Two strictly correlated electrons in a double dot

In continuous three-dimensional space, the density ρ is a sum of normalized Gaussians ∝ exp(−a|r − R|²) with centres R on the z axis: weight 1 with a = 1 at z = 0 and weight 1 with a = 2 at z = 1.5. At distance d the two electrons repel with 1/d. V is the least mean repulsion of any plan, a joint distribution of their positions with density ρ.

Bounds on V are rounded outwards (lower ones down, upper ones up). Percentages come from the printed numbers.

Let s be the distance from the z axis. Each electron has ⟨z⟩ = 0.75, a variance of 0.938 in z, and ⟨s²⟩ = 0.750. The mean d² is at most 4(0.938 + 0.750), which would need a fixed centre of mass. As 1/d is falling and convex in d², V ≥ 0.384, which misses by 9.1% of V (in percentages, the best upper bound below stands for V). Independent electrons would repel by 0.787 (uncertified).

Putting them on opposite sides of the axis keeps ρ and maximizes d² = (z − z′)² + (s + s′)², which leaves a transport problem in the half-plane of (z, s). On a mesh, a plan that pairs cells gives an upper bound. A bilinear Kantorovich potential with u(r) + u(r′) ≤ 1/d everywhere gives V ≥ ∫ρu. Both allow for the curvature of 1/d, at most 2/d³, inside the cells, and for the density beyond the mesh.
cells | V ≥ | V ≤ | gap/V | time
18×6 | 0.360 | 0.430 | 17% | 0.2 s
30×10 | 0.4113 | 0.4248 | 3.2% | 0.4 s
48×16 | 0.4195 | 0.4233 | 0.90% | 2 s
72×24 | 0.42145 | 0.42281 | 0.32% | 13 s
108×36 | 0.42204 | 0.42260 | 0.13% | 150 s

Moving the dots, with their shapes fixed (72×24 cells):
centres | V ≥ | V ≤
0, 0.375 | 0.5126 | 0.5146
0, 0.75 | 0.4903 | 0.4922
0, 2.25 | 0.3485 | 0.3496

The rest is uncertified, from the finest mesh. For an electron at a given z, the table has the density per unit length, the mean number to its left, its partner's mean position and distance, u on and off the axis, and half the Hartree potential on the axis, which an independent partner would give. Only the potentials' slopes are comparable.
z | per length | number to the left | partner's z | distance | u, s = 0 | u, s = 0.8 | ½v_H
−1 | 0.21 | 0.08 | 1.3 | 2.7 | 0.084 | 0.058 | 0.62
−0.5 | 0.44 | 0.24 | 1.5 | 2.5 | 0.164 | 0.127 | 0.77
0 | 0.57 | 0.50 | 1.7 | 2.3 | 0.254 | 0.199 | 0.90
0.5 | 0.55 | 0.78 | 1.7 | 2.2 | 0.352 | 0.265 | 1.00
1 | 0.69 | 1.08 | 0.1 | 2.4 | 0.380 | 0.291 | 1.10
1.5 | 0.86 | 1.48 | −0.2 | 2.4 | 0.316 | 0.253 | 1.12
2 | 0.49 | 1.84 | 0.1 | 2.3 | 0.236 | 0.184 | 0.93

The plan has a correlation coefficient of −0.65 along the axis and −0.74 across it. Its mean d² is 5.7084, against the limit of 6.75, and d has mean 2.3814 and spread 0.19. With 0.92 electrons below z = 0.75, both lie on one side of it with probability 0.08; the least possible is 0.08, and independence gives 0.50.